Free energy of the ternary alloy on the honeycomb lattice with third neighbours

The infinite honeycomb lattice with third neighbours has sites A and B in each cell (x,y). The bonds are A–B, A–B(−1,0), A–B(0,−1), A–B(−1,−1), A–B(−1,1), A–B(1,−1) and their translates, where a bare letter means cell 0. Each site holds an atom a, b or c, at equal chemical potentials. aᵢ is 1 if site i holds a, [ab]ᵢⱼ is 1 if the two sites hold one a and one b, both are otherwise 0, and so on. The Boltzmann weight has a factor (3/2)^([ab]ᵢⱼ) · (3/4)^([ac]ᵢⱼ) · (1/3)^([bc]ᵢⱼ) for each bond. Z sums these weights on a box of N sites with free boundaries. Bound p = lim (ln Z)/N, which is −βf per site.

Bounds are rounded outwards (lower ones down, upper ones up), and the gaps between them come from the printed numbers.

Give the states a, b, c independent probabilities (11/13, 2/13, 0) on A; (15/97, 81/97, 1/97) on B. By Gibbs–Bogoliubov, p is at least any state's entropy plus its mean log weight, here 0.45784 + 2.19112 ln(3/2) + 0.02617 ln(3/4) + 0.00476 ln(1/3), so p ≥ 1.3335.

Order the sites by y, then x, then letter, and write the weight as a product of one factor W per site, which depends on that site and on a few earlier ones, its shield. Summing over the last site turns its W into a number R(shield), and so on backwards, so each site multiplies Z by between min R and max R. Moving a positive factor from some sites in one W to their translates in another leaves p unchanged, and can make R more even. Each site is numbered 0, and its shield 1, 2, … is the first k of its list, but always includes those before the semicolon, with which it interacts.
A: B(−1,0), B(1,−1), B(0,−1), B(−1,−1); A(1,−1), B(−2,0), B(2,−1)
B: A, A(1,−1); B(−1,0), B(2,−1), B(1,−1), B(0,−1), B(−2,0)

With nothing moved, only the sites that interact with site 0 matter.
A: W = (3/2)^([ab]₀₁ + [ab]₀₂ + [ab]₀₃ + [ab]₀₄) · (3/4)^([ac]₀₁ + [ac]₀₂ + [ac]₀₃ + [ac]₀₄) · (1/3)^([bc]₀₁ + [bc]₀₂ + [bc]₀₃ + [bc]₀₄). The 81 sums run from R(bccc) = 0.633 + 0.037 + 0.333 = 1.003 to R(aaaa) = 1 + 5.063 + 0.316 = 6.379.
B: W = (3/2)^([ab]₀₁ + [ab]₀₂) · (3/4)^([ac]₀₁ + [ac]₀₂) · (1/3)^([bc]₀₁ + [bc]₀₂), so R(aa) = 1 + 9/4 + 9/16 = 61/16, R(ab) = R(ba) = 2×3/2 + 1/4 = 13/4, R(ac) = R(ca) = 2×3/4 + 1/2 = 2, R(bb) = 9/4 + 1 + 1/9 = 121/36, R(bc) = R(cb) = 9/8 + 2×1/3 = 43/24, R(cc) = 9/16 + 1/9 + 1 = 241/144.
Hence, rounding outwards, 1.003 × 241/144 ≤ e^(2p) ≤ 6.379 × 61/16, and 0.258 ≤ p ≤ 1.596.

At k = 2, move factors from 1 of B to 0 of A and 2 of B to 0 of A.
A: W = (3/2)^([ab]₀₁ + [ab]₀₂ + [ab]₀₃ + [ab]₀₄ + 2a₀) · (3/4)^([ac]₀₁ + [ac]₀₂ + [ac]₀₃ + [ac]₀₄ − 2b₀) · (1/3)^([bc]₀₁ + [bc]₀₂ + [bc]₀₃ + [bc]₀₄). The 81 sums run from R(cccc) = 0.712 + 0.022 + 1 = 1.734 to R(bbbb) = 11.39 + 1.78 + 0.01 = 13.18.
B: W = (3/2)^([ab]₀₁ + [ab]₀₂ − a₁ − a₂) · (3/4)^([ac]₀₁ + [ac]₀₂ + b₁ + b₂) · (1/3)^([bc]₀₁ + [bc]₀₂), so R(aa) = 4/9 + 1 + 1/4 = 61/36, R(ab) = R(ba) = 2×3/4 + 1/8 = 13/8, R(ac) = R(ca) = 2×1/2 + 1/3 = 4/3, R(bb) = 81/64 + 9/16 + 1/16 = 121/64, R(bc) = R(cb) = 27/32 + 2×1/4 = 43/32, R(cc) = 9/16 + 1/9 + 1 = 241/144.
Hence, rounding outwards, 1.733 × 4/3 ≤ e^(2p) ≤ 13.19 × 121/64, and 0.418 ≤ p ≤ 1.609.

Next, arbitrary moved factors are optimized for each side separately, the lower one by a local search. The upper bound is then the Markov entropy decomposition, which replaces the entropy per site by that of a site given its shield. Gaps are relative to Δ = p − 0.4447, the gain over uniformly random states, which is 0.934 at the midpoint of the best bounds.
k | shield states | p ≥ | p ≤ | gap/Δ | time
2 | 90 | 1.343 | 1.499 | 17% | 0.3 s
3 | 108 | 1.345 | 1.457 | 12% | 0.5 s
4 | 162 | 1.345 | 1.443 | 10% | 0.5 s
5 | 486 | 1.350 | 1.420 | 7.5% | 0.7 s
6 | 1,458 | 1.354 | 1.409 | 5.9% | 3 s
7 | 4,374 | 1.359 | 1.399 | 4.3% | 67 s

The Bethe approximation, 1.3661, is not excluded by the bounds. At k = 5, the upper bound is 1.596 with nothing moved, 1.499 with one-site factors and 1.420 with pairs, as with all factors.

The local distribution that attains the k = 7 upper bound has, uncertified, ⟨[ab]ᵢⱼ⟩ = 0.690, ⟨[ac]ᵢⱼ⟩ = 0.007 and ⟨[bc]ᵢⱼ⟩ = 0.002, against 0.730, 0.009 and 0.002 in the product state. With the weight (1/3)^([bc]ᵢⱼ) changed to w^([bc]ᵢⱼ), the bounds on p are these.
w | product state ≥ | k = 5 ≥ | k = 5 ≤
1/8 | 1.330 | 1.348 | 1.418
1/5 | 1.331 | 1.349 | 1.419
1/4 | 1.332 | 1.349 | 1.419
1/3 | 1.333 | 1.350 | 1.420
2/5 | 1.334 | 1.352 | 1.421
1/2 | 1.336 | 1.356 | 1.423
2/3 | 1.343 | 1.363 | 1.431